A moment bootstrap for the Hubbard model on the two-leg ladder with flux π at n = 1

Spin-½ electrons move on an infinite one-dimensional lattice with sites A and B in each cell. Each cell's bonds, with the far end's cell offset in brackets, are of two types:
  α: A–A(1), with t = 1; B–B(1), with t = −1
  β (rungs): A–B, with t = 1
Each site has three bonds.

  H = −Σ_bonds t T_ij + Σ_sites (U/2) q_i²,

with T_ij = Σ_σ (c†_iσ c_jσ + h.c.) and q_i = n_i − 1. Here U = 6. There is n = 1 electron per site, and e is the ground-state energy per site. Which families of operators raise the lower bound on e most?

Bounds on e are rounded outwards (lower ones down, upper ones up). Gaps and percentages come from the rounded bounds.

For any operators O_a, the matrix ⟨O_a† O_b⟩ is positive semidefinite. The expectation values (moments) of a ground state averaged over the symmetries of H, particle–hole included, obey this. So the least energy of all symmetric moments that do, and that have the given density, is a lower bound, which a sum of squares certifies. Symmetries may change signs of c, so within a type a hopping on a bond of opposite t counts with a minus sign. Sites are named by position, so B1 is site B of cell 1. The equation of motion
  [c↑(A1), H] = −[c↑(A0) + c↑(B1) + c↑(A2)] + 6(n↓(A1) − ½) c↑(A1)
suggests which O to try.

Positive density matrices on single bonds, kept throughout, give e ≥ −1.8542. At that optimum the amplitudes g = ⟨c†_i↑ c_j↑⟩ around a site have Σg² = 3 × 0.4472² ≈ 0.600, above Pauli's limit ⟨n↑⟩(1 − ⟨n↑⟩) = 0.500 × 0.500 ≈ 0.250. Operators are taken from windows: those of radius 0 to 4, counted in bonds, around the sites A0 A1 hold 2, 6, 10, 14 and 18 sites. Taking as O every c_i and c†_i in the largest window gives −1.4150. That optimum has Σg² = 3 × 0.278² ≈ 0.232. The site is empty, spin up, spin down or doubly occupied with probabilities 0.042, 0.458, 0.458 and 0.042, for which Cauchy–Schwarz allows 0.458(√0.042 + √0.042)² ≈ 0.077, so no state has these moments. Adding b_iσ = (2n_i,−σ − 1)c_iσ gives −0.7698. With windows of radius 0, 1, 2, 3 and 4 this bound is −1.8542, −0.7913, −0.7719, −0.7701 and −0.7698.

Upper bounds come from trial states. Uncorrelated sites, filled at random so as to minimize just the on-site terms, have energy 0. A Hartree–Fock state in a doubled cell (local spins up to 0.41, hardly any net spin) gives e ≤ −0.4907. Matrix-product states of bond dimension 16, 40 and 100 give e ≤ −0.6261, −0.6380 and −0.6385. A gap is the distance from a lower bound to −0.6385, relative to the energy 0.6385 gained over the uncorrelated sites.

Each round now tries every remaining family and keeps the best. One-site operators fill the window of radius 3, and the others that of radius 2, which has 12 bonds. Here a pair i, j is a bond; a triple i, j, k is any three connected sites; l is two bonds from i; S is the spin. Adjoints and all spin components are included. The 4-site ρ is the density matrix of the sites A0 B0 A1 B1. A ground state also has ⟨[H, O]⟩ = 0, which is tried for number-conserving O of low degree whose equation needs no new moments. Trials above a size limit were skipped. Each entry is the rise of the rounded lower bound, in percent of the distance 0.1313 from −0.7698 to the upper bound, and 0 stands for anything under 0.05.
family | new moments at first | round 1 | round 2 | round 3 | round 4 | round 5
{n_i, n_i², S_i, c†_i c_j} | 107 | 0 | 0 | 0 | 0.2 | not tried
{c_i c_i, c_i c_j} | 42 | 0 | 0 | 0 | 0 | 0
q_i c_j | 60 | 27.3 | 0.8 | 0.4 | not tried | not tried
S_i c_j | 80 | 66.1 | kept | kept | kept | kept
c†_i c_j c_j | 59 | 5.3 | 0.2 | 0.2 | not tried | not tried
S_i S_j | 40 | 0 | 0 | 0 | 0 | 0
q_i q_j | 16 | 0 | 0 | 0 | 0 | 0
{c†_i b_j, b†_i b_j} | 215 | 0 | 0 | 0 | not tried | not tried
S_i b_j | 80 | 51.3 | 13.4 | kept | kept | kept
c†_i c_j c_k | 774 | 17.3 | 5.8 | 2.4 | kept | kept
c†_i c_l | 84 | 0 | 0 | 0 | 0 | 0
S_i S_l | 58 | 0 | 0 | 0 | 0 | not tried
4-site ρ | 160 | 0 | 0.3 | 1.1 | 1.0 | kept
⟨[H, O]⟩ = 0 | 0 | 0 | 0.1 | 0.1 | 0.8 | 0.5
Once S_i b_j is in, the gain from 4-site ρ grows from 0.3% to 1.1%. Once c†_i c_j c_k is in, the gain from ⟨[H, O]⟩ = 0 grows from 0.1% to 0.8%. Most of what S_i b_j offered in round 1 is also supplied by S_i c_j. Most of what q_i c_j offered in round 1 is also supplied by S_i c_j.

In the ladder each row adds to those above it. The last columns are some uncertified means at one optimum. Sums and limits use their unrounded values.
added | moments | largest matrix | seconds for this solve alone | lower bound | gap | q_i² | T_ij on α | T_ij on β | S_i·S_j on α | S_i·S_j on β | Σg² | its Cauchy–Schwarz limit
bonds only | 13 | 4 | <0.1 | −1.8542 | 190% | 0.276 | 1.789 | 1.789 | −0.543 | −0.543 | 0.600 | 0.200
c_i | 21 | 18 | <0.1 | −1.4150 | 122% | 0.084 | 1.112 | 1.112 | −0.687 | −0.687 | 0.232 | 0.077
b_i | 37 | 36 | <0.1 | −0.7698 | 21% | 0.163 | 0.810 | 0.899 | −0.444 | −0.471 | 0.132 | 0.136
S_i c_j | 117 | 60 | <0.1 | −0.6830 | 7.0% | 0.182 | 0.776 | 0.904 | −0.258 | −0.331 | 0.126 | 0.149
S_i b_j | 248 | 84 | 0.2 | −0.6654 | 4.2% | 0.189 | 0.776 | 0.910 | −0.262 | −0.335 | 0.127 | 0.153
c†_i c_j c_k | 1449 | 204 | 5 | −0.6623 | 3.7% | 0.188 | 0.771 | 0.912 | −0.259 | −0.336 | 0.126 | 0.153
4-site ρ | 1549 | 204 | 8 | −0.6610 | 3.5% | 0.188 | 0.769 | 0.914 | −0.257 | −0.337 | 0.126 | 0.153
⟨[H, O]⟩ = 0 | 1549 | 204 | 5 | −0.6603 | 3.4% | 0.188 | 0.770 | 0.908 | −0.260 | −0.336 | 0.126 | 0.153
A spin with three neighbours has Σ_j S_i·S_j ≥ −1.25. In the row 'b_i', a site holds a spin with probability 0.837, which allows −1.046, yet the sum is −1.359. The later rows respect this to 0.01.

From the bound −0.6603 after round 5, leaving out c_i costs 0.1039; b_i costs 0.0990; S_i c_j costs 0.0296; S_i b_j costs 0.0130; c†_i c_j c_k costs 0.0036; 4-site ρ costs 0.0009; ⟨[H, O]⟩ = 0 costs 0.0007.

The gap 0.0218 of the best bound splits among the terms of H by the difference of their uncertified means (each T as on the first bond of its type):
term | coefficient per site | mean in the bound | in the best trial state | part of the gap
q_i² | 3 | 0.1879 | 0.1928 | 0.015
T_ij on α bonds | −1 | 0.7701 | 0.7251 | 0.045
T_ij on β bonds | −0.5 | 0.9076 | 0.9836 | −0.038

Result: −0.6603 ≤ e ≤ −0.6385, a gap of 3.4%. The best mean-field energy found, −0.4907, is too high by 0.1478 to 0.1696.